Lowest level of an octomino with repulsive and attractive walls

· A · · ·
· B C · ·
D E F G H

In the union of these 8 unit squares, a particle has the energy ∫|∇ψ|² + ∮αψ², so that ∂ψ/∂n + αψ = 0 on the boundary. Here α = −0.5 along the left of D and the bottom of DEFGH; and α = 3 on every other wall. Bound the lowest eigenvalue λ, in the continuum, and decide its sign. How does λ respond to a change of one wall?

Bounds are rounded outwards (lower ones down, upper ones up). Gaps come from the printed numbers.

A constant ψ gives λ ≤ (3×10 − 0.5×6)/8 = 27/8. Along a straight run of squares, the energy per unit probability is at least the lowest level of an interval with the same length and end coefficients.

direction | runs | length | α at the ends | level ≥
along x | A | 1 | 3, 3 | 3.906
along x | BC | 2 | 3, 3 | 1.421
along x | DEFGH | 5 | −0.5, 3 | −0.245
along y | ABE | 3 | −0.5, 3 | −0.206
along y | CF | 2 | −0.5, 3 | −0.096
along y | D, G, H | 1 | −0.5, 3 | 0.536

No square's two runs are cheaper than E's, so slicing gives λ ≥ −0.451.

From above, try a piecewise bilinear ψ with these corner values:

 ·  0  0  ·  ·  ·
 ·  0  1  0  ·  ·
 6  4  5  2  1  0
20 13  9  6  3  1

Summed over A to H, ∫|∇ψ|² = (4 + 102 + 82 + 940 + 292 + 150 + 82 + 28)/6 = 280 and ∫ψ² = (4 + 276 + 184 + 4624 + 2302 + 1164 + 364 + 70)/36 = 749/3. The integral of ψ² is 1999/3 where α = −0.5 and 107/3 where α = 3. So λ ≤ 323/1498 ≤ 0.2157.

Hersch's method gives each shared edge its own number p, and adds p∫ψ² over that edge to the energy on one side and −p∫ψ² on the other, which changes nothing in total. Each square then separates into intervals with these Robin coefficients at their ends (α at walls), and λ is at least the lowest square's level. The table gives each interval's two coefficients and its ground state, with rounded constants and coordinates measured within the square, and adds up the exact levels, each rounded down.

square | x ends: ground state | y ends: ground state | level ≥
A | (3, 3): sin(1.98x + 0.58) | (−1.96, 3): sinh(1.94(1−y) + 0.77) | 3.906 − 3.775 = 0.131
B | (3, 0.36): sin(1.39x + 0.43) | (−1.37, 1.96): sinh(1.33(1−y) + 0.83) | 1.932 − 1.781 = 0.151
C | (−0.36, 3): sin(0.899(1−x) + 0.29) | (−1.02, 3): sinh(0.813(1−y) + 0.28) | 0.807 − 0.662 = 0.145
D | (−0.5, 0.25): cosh(0.639(1−x) + 0.41) | (−0.5, 3): sin(0.732(1−y) + 0.24) | −0.409 + 0.536 = 0.127
E | (−0.25, 0.33): sinh(0.0493(1−x) + 0.15) | (−0.5, 1.37): sin(0.378(1−y) + 0.27) | −0.003 + 0.143 = 0.140
F | (−0.33, 0.7): sin(0.352(1−x) + 0.47) | (−0.5, 1.02): sin(0.0923(1−y) + 0.090) | 0.123 + 0.008 = 0.131
G | (−0.7, 0.92): sinh(0.629(1−x) + 0.84) | (−0.5, 3): sin(0.732(1−y) + 0.24) | −0.396 + 0.536 = 0.140
H | (−0.92, 3): sinh(0.637(1−x) + 0.22) | (−0.5, 3): sin(0.732(1−y) + 0.24) | −0.406 + 0.536 = 0.130

Hence λ ≥ 0.127, set by D. Subdividing tightens this. Each row below uses the optimal p on its grid for the lower bound, and Rayleigh–Ritz with piecewise biquadratic functions for the upper one. The best trial state's kinetic energy is 1.11. Graded parts grow as 1:3:5:… from both ends.

parts per side | numbers p | functions | lower | upper | gap/kinetic energy | time
1 | 8 | 49 | 0.133 | 0.158 | 2.3% | 6 ms
2 equal | 48 | 161 | 0.1452 | 0.1541 | 0.80% | 10 ms
4 graded | 224 | 577 | 0.1507 | 0.1532 | 0.23% | 20 ms
8 graded | 960 | 2177 | 0.15238 | 0.15303 | 0.059% | 80 ms
16 graded | 3968 | 8449 | 0.15284 | 0.15302 | 0.016% | 0.3 s

The attraction is too weak to pull λ below zero, which the printed certificate is the first to prove.

With a single wall changed, the same two methods give these enclosures of λ, for seven of the ten walls.

wall | α | lower | upper
bottom of DEFGH | −0.5 → 0 | 0.9248 | 0.9253
left of D | −0.5 → 0 | 0.3786 | 0.3790
right of A | 3 → 0 | 0.1490 | 0.1494
top of GH | 3 → 0 | 0.02428 | 0.02500
right of H | 3 → 0 | 0.1398 | 0.1402
top of C | 3 → 0 | 0.1367 | 0.1372
right of C | 3 → 0 | 0.1209 | 0.1214